A nuclear rotor with a frozen quasiparticle at spin 17/2: bounds from sums of squares

A rigid core with rotational constants a_k = 5, 2, 3 carries a fixed angular momentum j = (0, 0, 9/2). Its energy is Σ a_k (S_k − j_k)², less the constant 60.75. On the 18 states of S = 17/2, with [S_x, S_y] = iS_z,
H = 5 S_x² + 2 S_y² + 3 S_z² − 27 S_z.
Bound the lowest eigenvalue E.

Bounds are rounded outwards (lower ones down, upper ones up). Gaps and percentages come from the printed numbers, unless stated otherwise.

A coherent state along the unit vector n has ⟨S_x²⟩ = 68 n_x² + 4.25, so ⟨H⟩ = 340 n_x² + 136 n_y² + 204 n_z² − 229.5 n_z + 42.5. At n = (0, 0, 1), E ≤ 17.00. At the unrounded minimum the curvatures of ⟨H⟩/S are 11.00 and 59.00, so harmonic fluctuations would lower its 17.000 by (√59.00 − √11.00)²/4, to 12.238 (uncertified). With m the projection on the unrounded best n, the states m = 15/2 and 13/2 lie 35.0 and 69.0 above m = 17/2, and |⟨17/2|H|13/2⟩| ≈ 17.5. Mixing m ≥ 13/2 gives E ≤ 12.819, m ≥ 9/2 gives E ≤ 12.189 and m ≥ 1/2 gives E ≤ 12.107.

Berezin–Lieb. H is an integral over coherent-state projectors, which resolve the identity, of a function found by S_x → 9.5 n_x and S_x² → 9.5·10 n_x² − 4.75. So E is at least that function's minimum on the sphere. The function is 475 n_x² + 190 n_y² + 285 n_z² − 256.5 n_z − 47.5. Adding −156.75 (n² − 1) and completing squares, E ≥ −47.5 + 156.75 − 128.25²/128.25 ≥ −19.00.

Real squares. Adding −1.5 times the Casimir S_x² + S_y² + S_z² = 80.75 gives H − 121.125 = 3.5 S_x² + 0.5 S_y² + 1.5 S_z² − 27 S_z. Completing each square, E ≥ 121.125 − 13.5²/1.5 ≥ −0.38. Equality would need the sharp values S_x = 0, S_y = 0 and S_z = 9, against ΔS_x ΔS_y ≥ |⟨S_z⟩|/2 = 4.5.

Complex squares are positive too, and bring in the commutators:
A = 3.54 S_x + 1.38 iS_y, A†A = 12.5316 S_x² + 1.9044 S_y² − 4.8852 S_z,
B = 1.54 S_z − 12.81, B†B = 2.3716 S_z² − 39.4548 S_z + 164.0961.
With −1.46 times the Casimir,
H − 117.895 = 3.54 S_x² + 0.54 S_y² + 1.54 S_z² − 27 S_z = A†A/3.54 + B†B/1.54 + r S_y² − 12.81²/1.54,
where r = 0.54 − 1.38²/3.54 ≈ 0.0020 > 0. So E ≥ 117.895 − 12.81²/1.54 ≥ 11.33.

Diagonalization gives E ≤ 12.10623, which is about 4.89 below the best coherent state's 17.000. Gaps are shares of that 4.89. The ground state's unrounded moments give ⟨A†A/3.54⟩ ≈ 0.16, ⟨B†B/1.54⟩ ≈ 0.59 and ⟨r S_y²⟩ ≈ 0.019. The harmonic estimate is too high by 2.7%. The best sums of squares of polynomials of degree d in the spin give these bounds, beside the (uncertified) moments of their dual solutions. Each row has its own certificate, which isn't printed, so d = 1 can beat the rounded squares above.
d | operators | E ≥ | gap | ⟨S_x²⟩ | ⟨S_y²⟩ | ⟨S_z²⟩ | ⟨S_z⟩ | time
1 | 4 | 11.36293 | 15% | 1.62 | 10.55 | 68.57 | 8.28 | 20 ms
2 | 9 | 12.10614 | 0.0018% | 1.90 | 9.14 | 69.71 | 8.33 | 50 ms
exact | – | 12.10622 | – | 1.90 | 9.14 | 69.71 | 8.33 | –

For other spins, with the linear terms multiplied by S/8.5, the energy, that scale and each method's gap are below. The row S = 17/2 uses the figures above, and the others unrounded ones.
S | E ≤ | scale | Berezin–Lieb | real squares | d = 1 | d = 2
2 | 5.40 | 0.895 | 899% | 331% | 67% | ≤0.01%
4 | 9.08 | 2.10 | 721% | 282% | 32% | ≤0.01%
17/2 | 12.11 | 4.89 | 636% | 255% | 15% | 0.0018%
17 | −1.75 | 10.3 | 597% | 242% | 7.7% | ≤0.01%
34 | −106.03 | 21.0 | 578% | 236% | 3.9% | ≤0.01%